Zero-energy scattering off a soft barrier

(a) In three dimensions H = −∇² + V (ħ²/2m = 1), with V = 12r³ for r < 1 and V = 0 beyond. The regular zero-energy solution with ℓ = 0 has the radial part 1 − a/r outside. Enclose a.
(b) The regular zero-energy solution with ℓ = 1 has the radial part r(1 − a/r³) outside. The rest is as in (a).
(c) The regular zero-energy solution with ℓ = 2 has the radial part r²(1 − a/r⁵) outside. The rest is as in (a).

Bounds are rounded outwards (lower ones down, upper ones up). Gaps and percentages come from the rounded numbers as printed.

(a) Write that part as f. Then f + Kf = 1, where K takes each rⁿ in Vf to (n + 3 − rⁿ⁺²)/((n + 2)(n + 3)). K is positive for the product (f, g) = ∫Vfg r²dr, and a = (1, (1 + K)⁻¹1). The Born terms are mₖ = (1, Kᵏ1).

m₀ = (1, 1) = 2. As K ≥ 0, a ≤ 2.

K1 = 12/5 − 2r⁵/5, so m₁ = (1, K1) = 24/5 − 24/55 = 48/11. Schwinger's a ≥ 2(1, g) − (g, (1 + K)g) with constant g gives a ≥ m₀²/(m₀ + m₁) = 2²/(70/11) = 22/35 > 0.62857142.

m₂ = (K1, K1) = 288/25 − 576/275 + 3/25 = 105/11. The same step on m₀ − a = (1, K(1 + K)⁻¹1) gives a ≤ m₀ − m₁²/(m₁ + m₂) = 2 − (48/11)²/(153/11) = 118/187 < 0.63101605.

K²1 = 132/25 − 24r⁵/25 + 12r¹⁰/275, so m₃ = (K1, K²1) = 3168/125 − 6624/1375 + 504/1375 − 96/9625 = 1608/77. With g spanned by 1 and K1, the matrix of 1 + K is M = [[70/11, 153/11], [153/11, 213/7]], and b = (m₀, m₁) gives a ≥ b·M⁻¹b = 22/35 + (−3/385)²/(3/110) = 340/539 > 0.63079777.

m₄ = (K²1, K²1) = 34848/625 − 6912/625 + 648/625 − 2304/48125 + 864/983125 = 503064/11011. Now the matrix of K + K² is M = [[153/11, 213/7], [213/7, 733008/11011]], and b = (m₁, m₂) gives a ≤ m₀ − b·M⁻¹b = 2 − [256/187 + (−1/1309)²/(3529/1310309)] = 24487/38819 < 0.63079936.

So 0.63079777 ≤ a ≤ 0.63079936, a gap of 0.00025% of a itself. Numerically (uncertified) a ≈ 0.630799307. On the same scale the lower bounds 0.62857142 and 0.63079777 miss it by 0.35% and 0.00024%, and the upper bounds 2.00000000, 0.63101605 and 0.63079936 by 217%, 0.034% and under 0.00001%. The partial sums of the Born series Σ(−1)ᵏmₖ are 2.00, −2.36, 7.18, −13.7 and 32.0, and it diverges, since its terms have begun to grow.

(b) Write that part as rf. Then f + Kf = 1, where K takes each rⁿ in Vf to ((n + 5)/3 − rⁿ⁺²)/((n + 2)(n + 5)). K is positive for the product (f, g) = (1/3)∫Vfg r⁴dr, and a = (1, (1 + K)⁻¹1).

m₀ = (1, 1) = 1/2. As K ≥ 0, a ≤ 1/2 = 0.5.

K1 = 4/5 − 3r⁵/10, so m₁ = (1, K1) = 2/5 − 6/65 = 4/13. Schwinger's a ≥ 2(1, g) − (g, (1 + K)g) with constant g gives a ≥ m₀²/(m₀ + m₁) = (1/2)²/(21/26) = 13/42 > 0.30952380.

m₂ = (K1, K1) = 8/25 − 48/325 + 1/50 = 5/26. The same step on m₀ − a = (1, K(1 + K)⁻¹1) gives a ≤ m₀ − m₁²/(m₁ + m₂) = 1/2 − (4/13)²/(1/2) = 105/338 < 0.31065089.

K²1 = 13/25 − 6r⁵/25 + 9r¹⁰/325, so m₃ = (K1, K²1) = 26/125 − 174/1625 + 34/1625 − 54/37375 = 36/299. With g spanned by 1 and K1, the matrix of 1 + K is M = [[21/26, 1/2], [1/2, 187/598]], and b = (m₀, m₁) gives a ≥ b·M⁻¹b = 13/42 + (−1/546)²/(20/6279) = 323/1040 > 0.31057692.

m₄ = (K²1, K²1) = 169/1250 − 48/625 + 12/625 − 432/186875 + 81/739375 = 4103/54418. Now the matrix of K + K² is M = [[1/2, 187/598], [187/598, 10655/54418]], and b = (m₁, m₂) gives a ≤ m₀ − b·M⁻¹b = 1/2 − [32/169 + (−1/7774)²/(141/625807)] = 29603/95316 < 0.31057745.

So 0.31057692 ≤ a ≤ 0.31057745, a gap of 0.00017% of a itself. Numerically (uncertified) a ≈ 0.310577436. On the same scale the lower bounds 0.30952380 and 0.31057692 miss it by 0.34% and 0.00017%, and the upper bounds 0.50000000, 0.31065089 and 0.31057745 by 61%, 0.024% and under 0.0001%. The partial sums of the Born series Σ(−1)ᵏmₖ are 0.500, 0.192, 0.385, 0.264 and 0.340.

(c) Write that part as r²f. Then f + Kf = 1, where K takes each rⁿ in Vf to ((n + 7)/5 − rⁿ⁺²)/((n + 2)(n + 7)). K is positive for the product (f, g) = (1/5)∫Vfg r⁶dr, and a = (1, (1 + K)⁻¹1).

m₀ = (1, 1) = 6/25. As K ≥ 0, a ≤ 6/25 = 0.24.

K1 = 12/25 − 6r⁵/25, so m₁ = (1, K1) = 72/625 − 24/625 = 48/625. Schwinger's a ≥ 2(1, g) − (g, (1 + K)g) with constant g gives a ≥ m₀²/(m₀ + m₁) = (6/25)²/(198/625) = 2/11 > 0.1818181.

m₂ = (K1, K1) = 864/15625 − 576/15625 + 108/15625 = 396/15625. The same step on m₀ − a = (1, K(1 + K)⁻¹1) gives a ≤ m₀ − m₁²/(m₁ + m₂) = 6/25 − (48/625)²/(1596/15625) = 606/3325 < 0.1822557.

K²1 = 108/625 − 72r⁵/625 + 12r¹⁰/625, so m₃ = (K1, K²1) = 7776/390625 − 6048/390625 + 1728/390625 − 864/1953125 = 16416/1953125. With g spanned by 1 and K1, the matrix of 1 + K is M = [[198/625, 1596/15625], [1596/15625, 65916/1953125]], and b = (m₀, m₁) gives a ≥ b·M⁻¹b = 2/11 + (−4/6875)²/(17516/21484375) = 798/4379 > 0.1822333.

So 0.1822333 ≤ a ≤ 0.1822557, a gap of 0.012% of a itself. Numerically (uncertified) a ≈ 0.18223353. On the same scale the lower bounds 0.1818181 and 0.1822333 miss it by 0.23% and 0.00013%, and the upper bounds 0.2400000 and 0.1822557 by 32% and 0.012%. The partial sums of the Born series Σ(−1)ᵏmₖ are 0.240, 0.163, 0.189 and 0.180.